Temple's inequality for a sum of exponentials

(a) A particle in three dimensions has H = −∇² + V with V = −8e^(−2r) − 16e^(−3r) (ħ²/2m = 1). E₀ is its lowest energy. Enclose E₀ from the mean and variance of H in simple states, with a proved bound on the next level.
(b) As in (a), with V = −20e^(−2r) − 16e^(−3r).

Bounds are rounded outwards (lower ones down, upper ones up), and energy variances are rounded up. Gaps and percentages come from the rounded numbers as printed.

(a) The ground state has no node, so work among s states. On u = rψ, with u(0) = 0, H acts as −u″ + Vu. Put z = 1 − e^(−r) ∈ (0, 1), so that z′ = 1 − z and V = −24 + 64z − 56z² + 16z³.

Let E₁ be the bottom of the rest of the spectrum in this sector. The Hulthén potential V₀ = −5/z has levels eₙ = −(5 + (n + 1)²)²/(2n + 2)² while (n + 1)² < 5, and a continuum from −5. Since
  z(V − V₀ − 5) = 5 − 29z + 64z² − 56z³ + 16z⁴ = (1 − z)[(z − 1/2)²(20 − 16z) + 4z²] ≥ 0
min–max gives E₁ ≥ −81/16 + 5 = −1/16.

If E₁ ≥ ρ, then (H − E₀)(H − ρ) ≥ 0, so a state of mean energy η < ρ and variance σ² gives Temple's bounds η − σ²/(ρ − η) ≤ E₀ ≤ η. Take ρ = −1/16.

For u = φ = z e^(−r/2), (H + 105/4)u = (2/z + 64z − 56z² + 16z³)φ. Averaging over the normalized φ², ⟨zⁿ⁺¹⟩/⟨zⁿ⟩ = (n + 3)/(n + 4), so ⟨1/z²⟩ = 3, ⟨1/z⟩ = 3/2, ⟨z⟩ = 3/4, ⟨z²⟩ = 3/5, ⟨z³⟩ = 1/2, ⟨z⁴⟩ = 3/7, ⟨z⁵⟩ = 3/8 and ⟨z⁶⟩ = 1/3. Then
  (u, (H + 105/4)u) = ⟨2/z + 64z − 56z² + 16z³⟩ = 3 + 48 − 168/5 + 8 = 127/5
  ‖(H + 105/4)u‖² = ⟨4/z² + 256 − 224z + 4160z² − 7168z³ + 5184z⁴ − 1792z⁵ + 256z⁶⟩ = 12 + 256 − 168 + 2496 − 3584 + 15552/7 − 672 + 256/3 = 13588/21
so η = −105/4 + 127/5 = −17/20 and σ² = 13588/21 − (127/5)² = 991/525. Thus E₀ ≥ −17/20 − (991/525)/(−1/16 + 17/20) = −17183/5292 > −3.247.

For u = (1 + 5z/2)φ with φ = z e^(−2r), (H + 2)u = (4 − 31z + 104z² − 124z³ + 40z⁴)φ. Averaging over the normalized φ², ⟨zⁿ⁺¹⟩/⟨zⁿ⟩ = (n + 3)/(n + 7), so ⟨z⟩ = 3/7, ⟨z²⟩ = 3/14, ⟨z³⟩ = 5/42, ⟨z⁴⟩ = 1/14, ⟨z⁵⟩ = 1/22, ⟨z⁶⟩ = 1/33, ⟨z⁷⟩ = 3/143 and ⟨z⁸⟩ = 15/1001. Then
  ‖u‖² = ⟨1 + 5z + 25z²/4⟩ = 1 + 15/7 + 75/56 = 251/56
  (u, (H + 2)u) = ⟨4 − 21z + 53z²/2 + 136z³ − 270z⁴ + 100z⁵⟩ = 4 − 9 + 159/28 + 340/21 − 135/7 + 50/11 = 281/132
  ‖(H + 2)u‖² = ⟨16 − 248z + 1793z² − 7440z³ + 18824z⁴ − 28272z⁵ + 23696z⁶ − 9920z⁷ + 1600z⁸⟩ = 16 − 744/7 + 5379/14 − 6200/7 + 9412/7 − 14136/11 + 23696/33 − 29760/143 + 24000/1001 = 9727/6006
so η = −2 + (281/132)/(251/56) = −12632/8283 and σ² = (9727/6006)/(251/56) − (3934/8283)² < 0.136. Thus E₀ ≥ −12632/8283 − 0.136/(−1/16 + 12632/8283) > −1.619.

So −1.619 ≤ E₀ ≤ −1.525, a gap of 6.0% of the binding energy. Numerically (uncertified) E₀ ≈ −1.5625. On the same scale the lower bounds −3.247 and −1.619 miss it by 108% and 3.6%, and the upper bounds −0.850 and −1.525 by 46% and 2.4%. Weinstein's η − σ, which is first order in σ, gives only E₀ ≥ −1.894 for the last state.

(b) Put z = 1 − e^(−r) ∈ (0, 1), so that z′ = 1 − z and V = −36 + 88z − 68z² + 16z³.

The Hulthén potential V₀ = −7/z has levels eₙ = −(7 + (n + 1)²)²/(2n + 2)² while (n + 1)² < 7, and a continuum from −7. Since
  z(V − V₀ − 27/4) = 7 − 171z/4 + 88z² − 68z³ + 16z⁴ = (z − 5/12)²[(1 − z)(116/3 − 16z) + 212/333] + (121/333)(z − 23/33)² ≥ 0
min–max gives E₁ ≥ −121/16 + 27/4 = −13/16.

Take ρ = −13/16.

For u = φ = z e^(−r), (H + 40)u = (3/z + 88z − 68z² + 16z³)φ. Averaging over the normalized φ², ⟨zⁿ⁺¹⟩/⟨zⁿ⟩ = (n + 3)/(n + 5), so ⟨1/z²⟩ = 6, ⟨1/z⟩ = 2, ⟨z⟩ = 3/5, ⟨z²⟩ = 2/5, ⟨z³⟩ = 2/7, ⟨z⁴⟩ = 3/14, ⟨z⁵⟩ = 1/6 and ⟨z⁶⟩ = 2/15. Then
  (u, (H + 40)u) = ⟨3/z + 88z − 68z² + 16z³⟩ = 6 + 264/5 − 136/5 + 32/7 = 1266/35
  ‖(H + 40)u‖² = ⟨9/z² + 528 − 408z + 7840z² − 11968z³ + 7440z⁴ − 2176z⁵ + 256z⁶⟩ = 54 + 528 − 1224/5 + 3136 − 23936/7 + 11160/7 − 1088/3 + 512/15 = 27710/21
so η = −40 + 1266/35 = −134/35 and σ² = 27710/21 − (1266/35)² < 11.2. Thus E₀ ≥ −134/35 − 11.2/(−13/16 + 134/35) > −7.5421.

For u = (1 + 7z/2 + 2z²)φ with φ = z e^(−3r), (H + 5)u = (4 − 42z + 106z² − 46z³ − 80z⁴ + 32z⁵)φ. Averaging over the normalized φ², ⟨zⁿ⁺¹⟩/⟨zⁿ⟩ = (n + 3)/(n + 9), so ⟨z⟩ = 1/3, ⟨z²⟩ = 2/15, ⟨z³⟩ = 2/33, ⟨z⁴⟩ = 1/33, ⟨z⁵⟩ = 7/429, ⟨z⁶⟩ = 4/429, ⟨z⁷⟩ = 4/715, ⟨z⁸⟩ = 1/286, ⟨z⁹⟩ = 1/442 and ⟨z¹⁰⟩ = 1/663. Then
  ‖u‖² = ⟨1 + 7z + 65z²/4 + 14z³ + 4z⁴⟩ = 1 + 7/3 + 13/6 + 28/33 + 4/33 = 427/66
  (u, (H + 5)u) = ⟨4 − 28z − 33z² + 241z³ − 29z⁴ − 340z⁵ − 48z⁶ + 64z⁷⟩ = 4 − 28/3 − 22/5 + 482/33 − 29/33 − 2380/429 − 64/143 + 256/715 = −235/143
  ‖(H + 5)u‖² = ⟨16 − 336z + 2612z² − 9272z³ + 14460z⁴ − 2776z⁵ − 17532z⁶ + 14144z⁷ + 3456z⁸ − 5120z⁹ + 1024z¹⁰⟩ = 16 − 112 + 5224/15 − 18544/33 + 4820/11 − 19432/429 − 23376/143 + 4352/55 + 1728/143 − 2560/221 + 1024/663 = 2228/2431
so η = −5 + (−235/143)/(427/66) = −29165/5551 and σ² = (2228/2431)/(427/66) − (1410/5551)² < 0.0772. Thus E₀ ≥ −29165/5551 − 0.0772/(−13/16 + 29165/5551) > −5.2714.

So −5.2714 ≤ E₀ ≤ −5.2540, a gap of 0.33% of the binding energy. Numerically (uncertified) E₀ ≈ −5.25947. On the same scale the lower bounds −7.5421 and −5.2714 miss it by 43% and 0.23%, and the upper bounds −3.8285 and −5.2540 by 27% and 0.10%. Weinstein's η − σ, which is first order in σ, gives only E₀ ≥ −5.5319 for the last state.